The 5pπ level of FHe¹⁰⁺ at R = 0.8 bohr

An electron in ℝ³ has H = −½Δ − 9/r_A − 2/r_B in atomic units, with A and B fixed 0.8 apart. In ξ = (r_A+r_B)/0.8 and η = (r_B−r_A)/0.8, 5pπ has axial angular momentum m = 1, 3 nodes in ξ and no node in η. We enclose the 5pπ eigenvalue E.

Bounds are rounded outwards (lower ones down, upper ones up). Gaps and percentages come from the printed numbers, unless stated otherwise.

At R = 0 the level is the 5p state of charge 11, at −121/50. At large R, 5pπ becomes A's n = 5 parabolic state with n₁ = 3, n₂ = 0, at −81/50.

With E = −(25/8)p², 2r_Ar_B(H−E) splits into
X = −∂(ξ²−1)∂ + 1/(ξ²−1) + p²(ξ²−1) − 8.8ξ on ξ > 1 and Y = −∂(1−η²)∂ + 1/(1−η²) + p²(1−η²) − 5.6η on |η| < 1.
Let α be X's fourth eigenvalue, and β Y's lowest. Both grow with p, and they cancel at the p of 5pπ. So any p and λ with α ≥ λ ≥ −β prove E ≥ −(25/8)p², and the reverse inequalities prove the reverse.

For a lower bound take p = 0.95 and λ = 0, and put ν = 8.8/2p = 88/19 and x = 1.9(ξ−1). Expand in Laguerre functions, f = √x e^(−x/2) Σ cₖLₖ⁽¹⁾(x), whose squared norms go as the binomials C(k+1,1). X is the diagonal 3.8(k+1) − ν(ν−1) − 8.8, plus D†D with D = x d/dx + x/2 − 69/19, minus 0.95/(x+3.8). D†D is a sum of squares that link neighbouring k. The last term is −1/4 plus more squares, since f²x/(x+3.8) is the minimum of (f−d)² + xd²/3.8 over a second series d with coefficients dₖ. Dropping the squares that reach k ≥ 6 can only lower X. It leaves a diagonal tail ≥ 0.730 and this form, exact in the proof and rounded here:
−22.07c₀² − 36.54c₁² − 43.41c₂² − 42.68c₃² − 34.35c₄² − 18.42c₅² + (3.132c₀ + 2c₁)² + 2(2.132c₁ + 3c₂)² + 3(1.132c₂ + 4c₃)² + 4(0.1316c₃ + 5c₄)² + 5(−0.8684c₄ + 6c₅)² + 0.25(c₀ − d₀)² + 0.5(c₁ − d₁)² + 0.75(c₂ − d₂)² + (c₃ − d₃)² + 1.25(c₄ − d₄)² + 1.5(c₅ − d₅)² + 0.1316(d₀ − d₁)² + 0.3947(d₁ − d₂)² + 0.7895(d₂ − d₃)² + 1.316(d₃ − d₄)² + 1.974(d₄ − d₅)².
Gaussian elimination, here and below on the exact form, gives the pivots 0.382 (d₀), −12.2 (c₀), 0.982 (d₁), −20.0 (c₁), 1.78 (d₂), −13.1 (c₂), 2.77 (d₃), 19.7 (c₃), 3.89 (d₄), 70.0 (c₄), 2.47 (d₅), 152 (c₅). Each negative one counts an eigenvalue under λ, and with 3 negative pivots, α ≥ 0.

On series Σ (2l+1)uₗPₗ⁽¹⁾(η) of associated Legendre functions, Y has the form Σ C(l+1,2)[(2l+1)(l²+l−5.6)uₗ² + 5.6(l+2)(uₗ−uₗ₊₁)² + 0.9025(l+2)(l+3)(uₗ−uₗ₊₂)²/(2l+3)]. Dropping the squares that reach l ≥ 5 leaves a tail ≥ 24.4 and this symmetric 4×4 band matrix:
l | diagonal | to l+1 | to l+2 | pivot
1 | 8.166 | −16.8 | −2.166 | 8.17
2 | 97.74 | −67.2 | −7.736 | 63.2
3 | 506.2 | −168 | – | 424
4 | 1472 | – | – | 1397
With no negative pivot, β ≥ 0 and E ≥ −(25/8)(0.95)² ≥ −2.83.

For an upper bound keep every square, but set the coefficients with k ≥ 6 or l ≥ 5 to zero, which can only raise α and β. At p = 0.84, λ = −1.2 and ν = 110/21, X + 1.2 gives
−26.69c₀² − 46.66c₁² − 59.91c₂² − 66.44c₃² − 66.25c₄² − 59.34c₅² + (3.738c₀ + 2c₁)² + 2(2.738c₁ + 3c₂)² + 3(1.738c₂ + 4c₃)² + 4(0.7381c₃ + 5c₄)² + 5(−0.2619c₄ + 6c₅)² + 6(−1.262c₅)² + 0.25(c₀ − d₀)² + 0.5(c₁ − d₁)² + 0.75(c₂ − d₂)² + (c₃ − d₃)² + 1.25(c₄ − d₄)² + 1.5(c₅ − d₅)² + 0.1488(d₀ − d₁)² + 0.4464(d₁ − d₂)² + 0.8929(d₂ − d₃)² + 1.488(d₃ − d₄)² + 2.232(d₄ − d₅)² + 3.125d₅²,
with pivots 0.399 (d₀), −12.6 (c₀), 1.04 (d₁), −23.0 (c₁), 1.90 (d₂), −20.8 (c₂), 2.97 (d₃), 4.94 (c₃), 4.12 (d₄), −8.95 (c₄), 5.67 (d₅), 138 (c₅), so α < −1.2. Y − 1.2 gives Σ C(l+1,2)[(2l+1)(l²+l−6.8)uₗ² + 5.6(l+2)(uₗ−uₗ₊₁)² + 0.7056(l+2)(l+3)(uₗ−uₗ₊₂)²/(2l+3)], which is about −10 at (u₁, u₂, u₃, u₄) = (18, 5, 1, 0). So β < 1.2 and E < −2.20.

Keeping N Laguerre and L Legendre terms, and tuning p, gives these bounds on E. The spreads are the distances between the two bounds on α, and on β, at the true p.
N | L | α spread | β spread | lower | upper | gap/(−E) | time
0 | 0 | – | – | −5.27 | none | – | 5 ms
5 | 2 | 7 | 2 | −3.21 | −2.20 | 45% | 8 ms
6 | 4 | 6 | 0.009 | −2.66 | −2.22 | 20% | 8 ms
8 | 4 | 3×10⁻⁵ | 0.009 | −2.2287 | −2.2275 | 0.054% | 8 ms
8 | 6 | 3×10⁻⁵ | 3×10⁻⁶ | −2.2276265 | −2.2276228 | 0.00017% | 8 ms
10 | 6 | 2×10⁻⁶ | 3×10⁻⁶ | −2.22762603 | −2.22762548 | 2.5×10⁻⁵% | 10 ms
13 | 8 | 4×10⁻⁸ | 2×10⁻¹⁰ | −2.2276256457 | −2.2276256404 | 2.4×10⁻⁷% | 10 ms
The first row, with no squares, solves 16p + 4.4/p − 19.36/p² = 12.65. With long cuts but one whole group of squares omitted, the bound is −4.09 without D†D (84% too low), −2.77 without 5.6(1−η) (24% too low), −2.288 without p²(1−η²) (2.7% too low) and −2.240 without the differences of the dₖ (0.56% too low).

Uncertified, the eigenfunctions of X and Y for 5pπ have ⟨ξ⟩ = 3.896, ⟨ξ²⟩ = 27.09, ⟨η⟩ = 0.437 and ⟨η²⟩ = 0.312. So ⟨1/r_A⟩ = (5/2)(3.896 + 0.437)/(27.09 − 0.312) = 0.405, ⟨1/r_B⟩ = (5/2)(3.896 − 0.437)/(27.09 − 0.312) = 0.323. Their unrounded values give ⟨−½Δ⟩ = 2.06 and, by the virial theorem, dE/dR = 0.21.

Changing the number of η nodes from 0, cuts that reach a gap of 0.01% before rounding give:
level | ξ, η nodes | p | N | L | E
5pπ | 3, 0 | 0.84 | 8 | 5 | [−2.2277, −2.2276]
6dπ | 3, 1 | 0.73 | 11 | 6 | [−1.6700, −1.6699]
7fπ | 3, 2 | 0.63 | 15 | 6 | [−1.2513, −1.2511]
8gπ | 3, 3 | 0.55 | 20 | 7 | [−0.95212, −0.95210]
9hπ | 3, 4 | 0.49 | 25 | 8 | [−0.74963, −0.74962]